Lattice gas on the Shastry–Sutherland lattice, with a hard core, V₅, V₆, V₇ and V₈

The infinite Shastry–Sutherland lattice has sites (1,−2), (−2,−1), (2,1), (−1,2), repeated with periods (6,0) and (0,6), with metric R² = x² + y². Each site has an occupation n = 0 or 1, and H = Σ V nᵢnⱼ, counting each pair once, with couplings labelled by symmetry class. No two particles may form a pair of class 1, 2, 3 or 4.

class | R² | example | pairs per site
1 | 8 | (4,−1) to (2,1) | 1/2
2 | 10 | (2,1) to (−1,2) | 2
3 | 20 | (−2,−1) to (2,1) | 1
4 | 32 | (1,−2) to (5,2) | 1/2
5 | 34 | (1,−2) to (−4,1) | 2
6 | 36 | (−4,1) to (2,1) | 2
7 | 58 | (−5,−2) to (2,1) | 2
8 | 68 | (4,−1) to (−4,1) | 1

Bound the least energy per site E₀ at each density θ from 0 to close packing, for (V₅, V₆, V₇, V₈) = (−4, 1, 3, 4), (10, 3, 3, −8) and (6, 5, 2, 4).

With spatial averages θ = ⟨n⟩ and P = ⟨nᵢnⱼ⟩, the energy per site is E = 2V₅P₅ + 2V₆P₆ + 2V₇P₇ + V₈P₈. An inequality that holds in every state of a small cluster can be averaged over all the cluster's symmetry images. That makes it a linear constraint on these moments in any configuration, periodic or not. Below, a, b, c, … are the values on a cluster's sites, in order, and brackets give the classes of their pairs. Coexisting domains of two structures attain the chord between their points (θ, E). Kanamori's method proves a chord to be E₀ by writing E minus the chord as a sum of nonnegative terms.

For (−4, 1, 3, 4), E = −8P₅ + 2P₆ + 6P₇ + 4P₈. A search of periodic cells suggests these structures, with moments (θ, P₅, P₆, P₇, P₈):
I: the empty lattice; (0, 0, 0, 0, 0); E = 0
II: particles only where y ≡ 0 mod 5 (20-site cell); (1/5, 1/10, 1/10, 0, 0); E = −3/5
III: particles only where y ≡ 1, 8 mod 12 (8-site cell); (1/4, 1/8, 1/8, 1/8, 0); E = 0

On the 4-site cluster a (−2,−1), b (4,−1), c (−4,1), d (1,4) [ac excluded; ad, bd, cd in class 5; ab in 6; bc in 8], the integer N = a+b+c−d has ⟨N⟩ = 2θ and ⟨N²⟩ = 4θ − 6P₅ + 2P₆ + 2P₈, so N(N−1) ≥ 0 gives L₁ = θ − 3P₅ + P₆ + P₈ ≥ 0.
On the 4-site cluster a (1,−2), b (4,−1), c (−4,1), d (2,1) [ab, ad, bd excluded; ac in 5; cd in 6; bc in 8], N = a+b−c+d has ⟨N⟩ = 2θ and ⟨N²⟩ = 4θ − 2P₅ − 2P₆ − 2P₈, so N(N−1) ≥ 0 gives L₂ = θ − P₅ − P₆ − P₈ ≥ 0.
Chord I–II is exact, as E + 3θ = (5/2)L₁ + (1/2)L₂ + 6P₇ + 2P₈ ≥ 0.
On a (1,−2), b (2,1), c (−1,2), d (5,2), e (1,4), f (−2,5) [ab, ac, ad, bc, bd, be, bf, ce, cf, de, ef excluded; ae, cd in 6; af, df in 7], N = a+b+c+d+e+f has ⟨N⟩ = 6θ and ⟨N²⟩ = 6θ + 4P₆ + 4P₇, so (N−1)(N−2) ≥ 0 gives L₃ = 1 − 6θ + 2P₆ + 2P₇ ≥ 0.
Chord II–III is exact, as E − (12θ − 3) = L₁ + 5L₂ + 3L₃ + 8P₈ ≥ 0.
On (1,−2), (2,1), (8,1) [ab excluded; bc in 6; ac in 7], (a+b−c)(a+b−c−1) ≥ 0 gives L₄ = θ − P₆ − P₇ ≥ 0.
Also 1/4 − θ = (1/4)L₃ + (1/2)L₄, so III is close-packed.

So at chemical potential μ the ground state has θ = 1/5 for −3 < μ < 12. A linear program at fixed θ also bounds E₀, starting from the range that the one-site moment leaves each term alone (Fréchet's inequalities). The table gives its bound at the θ of II and III as larger clusters are admitted, and the worst gap there, relative to |E| = 3/5 of II.

θ | 1/5 | 1/4 | gap
each term alone (Fréchet) | −8/5 | −2 | 333%
plus L on ≤ 3 sites | −8/5 | −2 | 333%
plus L on ≤ 4 sites | −3/5 | −3/4 | 125%
plus L on ≤ 6 sites | −3/5 | 0 | 0

For (10, 3, 3, −8), E = 20P₅ + 6P₆ + 6P₇ − 8P₈. The candidates are:
I: θ = 0, E = 0
IV: particles only where x − y ≡ 1, 11 mod 24 (16-site cell); (1/8, 0, 0, 0, 1/8); E = −1
V: particles only where y ≡ 1, 8 mod 15 (20-site cell); (1/5, 0, 1/10, 1/10, 1/10); E = 2/5
VI: particles only where x − y ≡ 2 mod 3 (4-site cell); (1/4, 0, 1/4, 0, 0); E = 3/2

Chord I–IV is exact, as E + 8θ = 8L₂ + 28P₅ + 14P₆ + 6P₇ ≥ 0.
On (−1,−4), (8,1), (1,4) [bc in 7; ac in 8; ab in a further class 13, with R² = 106], (a+b−c)(a+b−c−1) ≥ 0 gives θ − P₇ − P₈ + P₁₃ ≥ 0. On a (5,−4), b (4,−1), c (−4,1), d (2,1) [ab, bd excluded; ad in 5; cd in 6; bc in 8; ac in 13], N = a+b−c+d has ⟨N⟩ = 2θ and ⟨N²⟩ = 4θ + 2P₅ − 2P₆ − 2P₈ − 2P₁₃, so N(N−1) ≥ 0 gives θ + P₅ − P₆ − P₈ − P₁₃ ≥ 0. Adding these two cancels P₁₃ and leaves L₅ = 2θ + P₅ − P₆ − P₇ − 2P₈ ≥ 0.
On a (1,−2), b (−2,−1), c (4,−1), d (−4,1), e (2,1), f (−1,2), g (5,2), k (−5,4), l (1,4), m (−2,5), o (4,5), p (2,7), r (−1,8), add these lines, whose means follow the arrows:
  d + p − (a + b + g + k + o + r) − 2(e + f + l + m) → −12θ
  bk + bl + cf + cl + fo + or − (ad + gp) → 4P₅
  al + bm + fg + fr + kl + mo − (de + ep) → 4P₆
  am + ek + er + gm → 4P₇
  −2(cd + cp) → −4P₈
  br + ko − (ap + dg) → 0, in a further class 11, with R² = 82
Over 114 allowed states the least sum is −2, so L₆ = 1 − 6θ + 2P₅ + 2P₆ + 2P₇ − 2P₈ ≥ 0.
Chord IV–V is exact, as E − ((56/3)θ − 10/3) = (2/3)L₅ + (10/3)L₆ + (38/3)P₅ ≥ 0.
Chord V–VI is exact, as E − (22θ − 4) = 2L₄ + 4L₆ + 12P₅ ≥ 0.
So θ = 1/8 for −8 < μ < 56/3 and θ = 1/5 for 56/3 < μ < 22. At θ = 1/4 the linear program's bound, with Fréchet's inequalities always kept, drops from 3/2 to 4/3 without L₄ and 1/2 without L₆. No other single L matters there.

For (6, 5, 2, 4), E = 12P₅ + 10P₆ + 4P₇ + 4P₈. The candidates are:
I: θ = 0, E = 0
VII: particles only where x + y ≡ 5 mod 12 (8-site cell); (1/8, 0, 0, 0, 0); E = 0
VIII: particles only at (2,1), (1,10), with periods (6,6), (−6,12) (12-site cell); (1/6, 1/24, 0, 1/24, 0); E = 2/3
VI: θ = 1/4, E = 5/2

Chord I–VII is exact, as E = 12P₅ + 10P₆ + 4P₇ + 4P₈ ≥ 0.
On a (−1,−4), b (1,−2), c (−2,−1), d (4,−1), e (−4,1), f (2,1), g (−1,2), k (5,2), l (1,4), m (−2,5), add:
  −(b + c + d + e + f + g + k + l) → −8θ
  ad + be + cl + dg + dl + el → 6P₅
  bl + cd + ef + gk → 4P₆
  ck + km → 2P₇
  de → P₈
  ek − am → 0, in class 11
Over 49 allowed states the least sum is −1, so L₇ = 1 − 8θ + 6P₅ + 4P₆ + 2P₇ + P₈ ≥ 0.
Chord VII–VIII is exact, as E − (16θ − 2) = 2L₇ + 2P₆ + 2P₈ ≥ 0.
On a (1,−2), b (−2,−1), c (4,−1), d (2,1), e (−1,2), f (5,2), g (1,4) [ab, ac, ad, ae, af, bd, be, cd, cf, de, df, dg, eg, fg excluded; bg, ce, cg in 5; ag, bc, ef in 6; bf in 7], N = a+b+c+d+e+f+g has ⟨N⟩ = 7θ and ⟨N²⟩ = 7θ + 6P₅ + 6P₆ + 2P₇, so (N−1)(N−2) ≥ 0 gives L₈ = 1 − 7θ + 3P₅ + 3P₆ + P₇ ≥ 0.
Chord VIII–VI is exact, as E − (22θ − 3) = L₇ + 2L₈ + 3P₈ ≥ 0.
So θ = 1/8 for 0 < μ < 16 and θ = 1/6 for 16 < μ < 22. At θ = 1/4 the linear program's bound drops from 5/2 to 2 without L₈. No other single L matters there.

The searches whose results were kept took 0.2 s, with candidate clusters and inequalities already listed.